Building Bazley's bound for ¹Σ⁺, ³Σ⁺ and ³Π in BLiH⁷⁺ (line with spacings R and 2R, R = 0.8 bohr)

Two electrons move in the continuum around fixed nuclei: Li, H and B lie on a line in that order, with spacings R and 2R, where R = 0.8. In atomic units Ĥ = h₁ + h₂ + 1/r₁₂, with h = −∇²/2 − 3/r_Li − 1/r_H − 5/r_B. Energies omit the nuclear repulsion, 3/0.8 + 5/1.6 + 15/2.4 = 13.125. The point group is C∞v, of whose rotations about the z axis only multiples of 45° are used to sort the states. In each of the sectors ¹Σ⁺ (totally symmetric), ³Σ⁺ and ³Π (transforming like x), the levels are E₀ ≤ E₁ ≤ …, with each multiplet counted once. Which configurations carry the lower bound on E₀?

Bounds are rounded outwards (lower ones down, upper ones up). Gaps and percentages come from the printed numbers.

The states of h below −2.61 are counted by the eigenvalues above 1 of its Birman–Schwinger kernel. Expanding that in 1518 Sturmians, with a bound on the rest, shows that eigenvalue number 18 is at most 0.976, so there are only 17: 7×σ + 4×π + δ. Gaussian orbitals |i⟩ approximate those, and 5×σ + 2×π more, marked °, allow for correlation. Bounds on their residuals prove h ≥ Σ eᵢ|i⟩⟨i| − 2.61(1 − P), where P projects on all 26. These are the main ones used below, with their radius about the centre of charge, their mean inverse distance from each kind of centre (which shows where they sit) and their e:

orbital | √⟨r²⟩ | ⟨1/r_Li⟩ | ⟨1/r_H⟩ | ⟨1/r_B⟩ | e
1σ | 1.03 | 0.42 | 0.63 | 5.00 | −14.380
2σ | 1.41 | 2.87 | 1.44 | 0.45 | −7.965
3σ | 0.993 | 0.92 | 1.21 | 1.06 | −5.815
1π | 1.33 | 0.45 | 0.65 | 1.22 | −4.980
4σ | 1.8 | 0.34 | 0.47 | 1.30 | −4.585
5σ | 1.4 | 1.02 | 1.29 | 0.93 | −4.000
2π | 1.6 | 0.86 | 0.88 | 0.59 | −3.952
6σ | 2.1 | 0.80 | 0.69 | 0.48 | −3.386
4π | 2.5 | 0.36 | 0.44 | 0.59 | −2.696
8σ° | 1.6 | 0.45 | 0.74 | 2.41 | −2.122
5π° | 1.7 | 1.35 | 0.99 | 0.85 | −1.689
10σ° | 1.6 | 0.94 | 1.00 | 1.51 | −1.171
11σ° | 1.6 | 1.75 | 0.97 | 2.34 | −0.788
6π° | 1.7 | 0.65 | 0.67 | 1.88 | −0.503
12σ° | 1.6 | 3.15 | 0.97 | 1.69 | −0.111

Without repulsion a configuration has its bare energy, the sum of its e. A state with an electron outside P is only known to lie above −14.380 − 2.61 = −16.990, a ceiling on every bound from these orbitals. Bazley's projection restores part of the repulsion: by Cauchy–Schwarz, 1/r₁₂ is at least the operator that is (Q r₁₂ Q)⁻¹ on a set Q of configurations and 0 elsewhere, so that replacement lowers every level. A bound is set either by an eigenvalue of the matrix inside Q or by something left outside. Q starts from the lowest configuration. Each later step adds the lowest one outside if that holds the bound down, and otherwise the one that gains most at that step. The first few give a certificate: with their bare energies D on a diagonal and a rounded matrix M ≥ Q r₁₂ Q, completing squares in D + M⁻¹ − x leaves as many negative ones as there are eigenvalues below x. That is done with the exact M⁻¹ and shown rounded, without terms under 0.0005, and rounding M and x can leave it a little below the table's row for the same configurations. The conclusions use each table's last row, and not these short certificates.

¹Σ⁺ has 12·13/2 (σ⊗σ) + 6·7/2 (π⊗π) + 1·2/2 (δ⊗δ) = 100 configurations. From above, 128 correlated Gaussians give −25.7899, which leaves 2.9701 to recover from bare (1σ)².

added to Q | its bare energy | bound set by | E₀ ≥ | recovered
(1σ)² | −14.380 − 14.380 = −28.760 | Q's matrix | −26.477 | 76.9%
1σ 4σ | −14.380 − 4.585 = −18.965 | Q's matrix | −26.434 | 78.3%
1σ 8σ° | −14.380 − 2.122 = −16.502 | Q's matrix | −26.393 | 79.7%
1σ 10σ° | −14.380 − 1.171 = −15.551 | Q's matrix | −26.363 | 80.7%
1σ 11σ° | −14.380 − 0.788 = −15.168 | Q's matrix | −26.345 | 81.3%
1σ 12σ° | −14.380 − 0.111 = −14.491 | Q's matrix | −26.306 | 82.6%
1σ 3σ | −14.380 − 5.815 = −20.195 | Q's matrix | −26.285 | 83.3%
all 100 |  | Q's matrix | −26.096 | 89.7%

For the first three, with x = −26.4:

rows of M | rows of M⁻¹, to four decimals | diagonal of D + M⁻¹ − x
0.439  −0.100  −0.063 | 2.3744  0.2813  0.2262 | 0.0144
−0.100  1.108  −0.328 | 0.2813  1.0260  0.3314 | 8.4610
−0.063  −0.328  1.069 | 0.2262  0.3314  1.0505 | 10.9485

The quadratic form is about 10.948(v₃ + 0.021v₁ + 0.030v₂)² + 8.451(v₂ + 0.032v₁)² + 0.0009v₁². Outside Q nothing is below 1σ 2σ at −22.345, so E₀ ≥ −26.4, against the table's −26.393.

³Σ⁺ has 12·11/2 (σ⊗σ) + 6·5/2 (π⊗π) = 81 configurations. From above, 256 correlated Gaussians give −21.8921, which leaves 0.4529 to recover from bare 1σ 2σ.

added to Q | its bare energy | bound set by | E₀ ≥ | recovered
1σ 2σ | −14.380 − 7.965 = −22.345 | Q's matrix | −21.912 | 95.6%
1σ 3σ | −14.380 − 5.815 = −20.195 | Q's matrix | −21.905 | 97.2%
1σ 5σ | −14.380 − 4.000 = −18.380 | Q's matrix | −21.903 | 97.6%
2σ 3σ | −7.965 − 5.815 = −13.780 | Q's matrix | −21.902 | 97.8%
2σ 4σ | −7.965 − 4.585 = −12.550 | Q's matrix | −21.901 | 98.0%
2σ 8σ° | −7.965 − 2.122 = −10.087 | Q's matrix | −21.901 | 98.0%
1σ 6σ | −14.380 − 3.386 = −17.766 | Q's matrix | −21.900 | 98.3%
all 81 |  | Q's matrix | −21.898 | 98.7%

For the first three, with x = −21.904:

rows of M | rows of M⁻¹, to four decimals | diagonal of D + M⁻¹ − x
2.308  −0.269  0.198 | 0.4452  0.0786  −0.0328 | 0.0042
−0.269  1.349  −0.421 | 0.0786  0.8180  0.1956 | 2.5270
0.198  −0.421  1.681 | −0.0328  0.1956  0.6477 | 4.1717

The quadratic form is about 4.172(v₃ − 0.008v₁ + 0.047v₂)² + 2.518(v₂ + 0.032v₁)² + 0.0014v₁². Outside Q nothing is below 1σ 4σ at −18.965, so E₀ ≥ −21.904, against the table's −21.903.

³Π has 12·6 (σ⊗π) + 6·1 (π⊗δ) = 78 configurations. From above, 256 correlated Gaussians give −18.3576, which leaves 1.0024 to recover from bare 1σ 1π.

added to Q | its bare energy | bound set by | E₀ ≥ | recovered
1σ 1π | −14.380 − 4.980 = −19.360 | Q's matrix | −18.457 | 90.1%
1σ 4π | −14.380 − 2.696 = −17.076 | Q's matrix | −18.438 | 92.0%
1σ 6π° | −14.380 − 0.503 = −14.883 | Q's matrix | −18.422 | 93.6%
1σ 5π° | −14.380 − 1.689 = −16.069 | Q's matrix | −18.413 | 94.5%
1σ 2π | −14.380 − 3.952 = −18.332 | Q's matrix | −18.408 | 95.0%
1π 4σ | −4.980 − 4.585 = −9.565 | Q's matrix | −18.404 | 95.4%
1π 8σ° | −4.980 − 2.122 = −7.102 | Q's matrix | −18.401 | 95.7%
all 78 |  | Q's matrix | −18.381 | 97.7%

For the first three, with x = −18.424:

rows of M | rows of M⁻¹, to four decimals | diagonal of D + M⁻¹ − x
1.108  −0.259  −0.133 | 0.9512  0.1376  0.1377 | 0.0152
−0.259  2.216  −0.425 | 0.1376  0.5003  0.1720 | 1.8483
−0.133  −0.425  1.343 | 0.1377  0.1720  0.8127 | 4.3537

The quadratic form is about 4.354(v₃ + 0.032v₁ + 0.039v₂)² + 1.842(v₂ + 0.072v₁)² + 0.0014v₁². Outside Q nothing is below 1σ 2π at −18.332, so E₀ ≥ −18.424, against the table's −18.422.

Taking out of the full Q every configuration with an orbital of one symmetry lowers the bounds by:

orbitals | ¹Σ⁺ | ³Σ⁺ | ³Π
σ | 2.664 (to bare (1σ)²) | 0.447 (to bare 1σ 2σ) | 0.979 (to bare 1σ 1π)
π | 0.056 | under 0.001 | 0.979 (to bare 1σ 1π)
δ | under 0.001 | unused | 0.002

The full bounds took 32 s. In the vector that attains each (uncertified), the slack comes from the projected repulsion and from replacing h by e. Those two parts reach from the unrounded bound up to that vector's own true energy, and so need not add up to the gap to the Gaussians' upper bound. That gap is also given relative to the ionization energy (the ion's ground energy, from a separate trial function, less this level's upper bound: −14.378 + 25.789 = 11.411 for ¹Σ⁺, −14.378 + 21.892 = 7.514 for ³Σ⁺, −14.378 + 18.357 = 3.979 for ³Π).

sector | leading weights | true − projected repulsion | ⟨h₁ + h₂⟩ − bare | gap
¹Σ⁺ | (1σ)² 0.993, 1σ 4σ 0.0019, 1σ 3σ 0.0013 | 2.8945 − 2.5859 = 0.3086 | 0.0219 | 0.3061 (2.7%)
³Σ⁺ | 1σ 2σ 0.998, 1σ 3σ 0.0011 | 0.4451 − 0.4447 = 0.0004 | 0.0048 | 0.0059 (0.079%)
³Π | 1σ 1π 0.911, 1σ 2π 0.078, 1σ 4π 0.0064 | 0.8928 − 0.8713 = 0.0215 | 0.0109 | 0.0234 (0.59%)